Ground-state energy of soft matter in 8 dimensions with the flat-topped repulsion exp(−(r/1.04)⁶)

Identical classical particles lie in 8 dimensions at mean density 1, with the pair energy v(r) = exp(−(r/1.04)⁶). They may coincide. Bound e₀, the infimum of the energy per particle e over all periodic configurations, with any cell and any number of particles in it.

Bounds are rounded outwards (lower ones down, upper ones up). Unless stated otherwise, gaps come from the printed bounds.

Poisson summation gives, for any smooth and rapidly falling radial h,
e = [ĥ(0) − h(0)]/2 + ½ Σ n (v − h)(r) + ½ Σ m ĥ(k),
where n is the mean number of partners at distance r, m ≥ 0 is the Bragg intensity at |k| > 0 (1 for each reciprocal vector of a lattice), and transforms use exp(−2πik·x). The first term is Cohn and Kumar's bound if h ≤ v and ĥ ≥ 0. Numerically v̂(0) = 6.614, and v̂ dips to −0.050 at k = 1.27, so h = v isn't allowed. The E₈ crystal has its first Bragg shell at 1.414, and putting that at the dip would take (1.414/1.27)⁸ = 2.4 particles per site.

The best trial crystal from a wider scan, and four of its rivals, with each pair on a site costing v(0) = 1. Both v and e use the unrounded r, and e covers all shells, with the tail bounded.
crystal | per site | first three r (n) on other sites | v(r) | e, at most
E₈ | 1 | 1.414 (240), 2 (2160), 2.449 (6720) | 0.00180, <10⁻¹², <10⁻¹² | 0.2155
E₈ | 2 | 1.542 (480), 2.181 (4320), 2.671 (13440) | 2.41×10⁻⁵, <10⁻¹², <10⁻¹² | 0.506
D₈ | 2 | 1.414 (224), 2 (2272), 2.449 (6272) | 0.00180, <10⁻¹², <10⁻¹² | 0.702
E₈ | 3 | 1.622 (720), 2.294 (6480), 2.81 (20160) | 5.51×10⁻⁷, <10⁻¹², <10⁻¹² | 1.001
D₈ | 3 | 1.488 (336), 2.104 (3408), 2.577 (9408) | 0.000190, <10⁻¹², <10⁻¹² | 1.032

A certificate of degree 3. With x = πr² and y = πk², the transform takes x, x², x³ times e⁻ˣ to 4 − y, 20 − 10y + y², 120 − 90y + 18y² − y³ times e⁻ʸ. So
h = (0.672 + 0.0504x + 0.0827x² − 0.0145x³) e⁻ˣ has
ĥ = (0.7876 + 0.4276y − 0.1783y² + 0.0145y³) e⁻ʸ.
Interval arithmetic proves h ≤ v and ĥ ≥ 0. It's nearly tight at r = 1.47 (v = 0.0003441, h = 0.0003255) and k = 1.47 (ĥ = 1.1×10⁻⁵). With ĥ(0) = 0.78760 it gives e₀ ≥ 0.05.

Higher degrees, verified in the same way, with the best of five widths. Gaps are relative to the upper bound. The shells (uncertified) are the first with a weight over 0.001 in the relaxed optimum, the cheapest n, m ≥ 0 that obey Poisson's formula to that degree. No configuration need have them.
degree | x/πr² | r (n) | k (m) | lower bound | gap | seconds (for that width)
3 | 1 | 1.47 (372) | 1.47 (372) | 0.063 | 71% | 0.08
7 | 1 | 0 (0.087), 1.44 (285), 2.098 (3887) | 1.41 (262), 2.054 (3569) | 0.1675 | 22% | 0.1
15 | 1 | 0 (0.12), 1.436 (271), 2.036 (2540) | 1.394 (241), 1.977 (2259) | 0.1956 | 9.2% | 0.2
27 | 1 | 0 (0.13), 1.435 (270), 2.03 (2436) | 1.393 (240), 1.971 (2163) | 0.1976 | 8.3% | 0.3
41 | 1.5 | 0 (0.13), 1.435 (270), 2.03 (2433) | 1.393 (240), 1.971 (2160) | 0.1976 | 8.3% | 0.9
So 0.1976 ≤ e₀ ≤ 0.2155.

The gap, from unrounded values, shell by shell in the best trial state:
shell | n or m | share of gap
r = 1.414 | 240 | 76.2%
r = 2 | 2160 | 6.5%
r = 2.449 | 6720 | 1.1%
k = 1.414 | 240 | 11.3%
k = 2 | 2160 | 3.5%
k = 2.449 | 6720 | 0.7%
Farther shells supply 0.7%.

The last h also proves e₀ ≥ 0.6976ρ − 0.5 at every density ρ.